Three proposed lower bounds for one electron and charges 1 and 3/4 at R = 1.1

In atomic units and in the continuum, h = −∇²/2 − 1/r₁ − 3/(4r₂), with the centres fixed 1.1 apart. E is its lowest level.
Test these claims.
(a) exp(−r₁ − 3r₂/4) has the local energy −25/32 − (3/4)·cos θ, with θ the angle at the electron. Where r₁ = r₂ = 1.1, θ = 60°, and the electron is mostly closer, so E ≥ −25/32 − 3/8.
(b) By Teller's theorem the total energy, with the repulsion (3/4)/1.1, is at least that of the separated parts, so E ≥ −1/2 − (3/4)/1.1.
(c) Each centre binds the electron by at most its own 1s energy, so E ≥ −1/2 − 9/32.

Final and intermediate bounds are rounded outwards (lower ones down, upper ones up) unless marked otherwise, with their coefficients and those of P rounded in the safe direction. The gap comes from the printed bounds.

1. A bound that holds. Put ξ = (r₁ + r₂)/1.1, η = (r₂ − r₁)/1.1, x = (1 − η)/2 and ψ = (ξ + c)^σ·e^(βη − pξ)P(x), with σ = 1.925/(2p) − 1. Then hψ/ψ + 2p²/1.1² = (GP/P − f)/(2r₁r₂), where y = 1/(ξ + c),
f = σ[2pc + σ + 1 − 2(p(c² − 1) + cσ)y + (σ − 1)(c² − 1)y²] and GP = x(1 − x)(4(p² − β²)P + 4βP′ − P″) + (1 − 2x)((2β − 0.275)P − P′).
By Barta's inequality, P > 0 and GP ≥ P·max f prove that h is at least −2p²/R², with R the distance between the centres. P comes from the power series, and a polynomial is nonnegative on [0, 1] if its coefficients' running sums are.
At p = 0.831, σ = 1.925/1.662 − 1 ≈ 0.15824, and c = 0.93 gives f ≤ 0.4279 − 0.0110y + 0.0180y² ≤ 0.4279 for 0 < y ≤ 1/1.93.
With β = 0.2, P = 1 − 0.303x + 0.398x² − 0.019x³ + 0.051x⁴ has GP − 0.4279P = 0.0001 + 0.0036227x + 0.002671868x² + 0.004028144x³ + 0.132966352x⁴ + 0.00620708x⁵ − 0.132714444x⁶, with running sums 0.0001, 0.0037227, 0.006394568, 0.010422712, 0.143389064, 0.149596144, 0.0168817.
So E ≥ −2·0.831²/1.1² ≥ −1.1415.

2. A trial state. Take e^(−0.78ξ)Y with Y = 1 + 0.16η + 0.1η². The volume element is (ξ² − η²)dξ dη. So for charges Z₁ and Z₂ and a decay rate w in ξ, ⟨h⟩ = 2⟨w²(ξ² − 1) + (1 − η²)Y′²/Y² − R(Z₁ + Z₂)ξ − R(Z₁ − Z₂)η⟩/(R²⟨ξ² − η²⟩), with separate averages over ξ and η. The weight e^(−1.56ξ) on ξ > 1 gives ⟨ξ⟩ = 64/39 and ⟨ξ²⟩ = 4721/1521. Also
Y² = 1 + 0.32η + 0.2256η² + 0.032η³ + 0.01η⁴ and (1 − η²)Y′² = 0.0256 + 0.064η + 0.0144η² − 0.064η³ − 0.04η⁴.
The weight Y² has mean 1.0772 on |η| < 1, and gives ⟨η⟩ = 848/8079, ⟨η²⟩ ≈ 0.352657 and ⟨(1 − η²)Y′²/Y²⟩ = 56/2693. So
⟨h⟩ ≈ 2(0.78²·2.10388 + 0.0207947 − 1.925·1.64103 − 0.275·0.104963)/(1.1²(3.10388 − 0.352657)), and ⟨h⟩ ≤ −1.1337.

3. The claims.
(a) comes to −1.1562 (rounded up). That's true, as E ≥ −1.1415, but the argument fails. Barta's bound needs the least local energy anywhere, however unlikely the place. On the axis beyond either centre θ = 0, which gives −49/32.
(b) comes to −1.1818 (rounded up). That's true, as E ≥ −1.1415, but the argument fails. Teller's theorem is about the Thomas–Fermi functional, not the Schrödinger equation.
(c) comes to −0.7813 (rounded down), and is false: the trial state lies at least 0.3524 below it. Each 1s energy uses the whole kinetic energy, and h has it only once.

Result: −1.1415 ≤ E ≤ −1.1337. The gap is 0.69% of the trial state's total binding, 1.1337.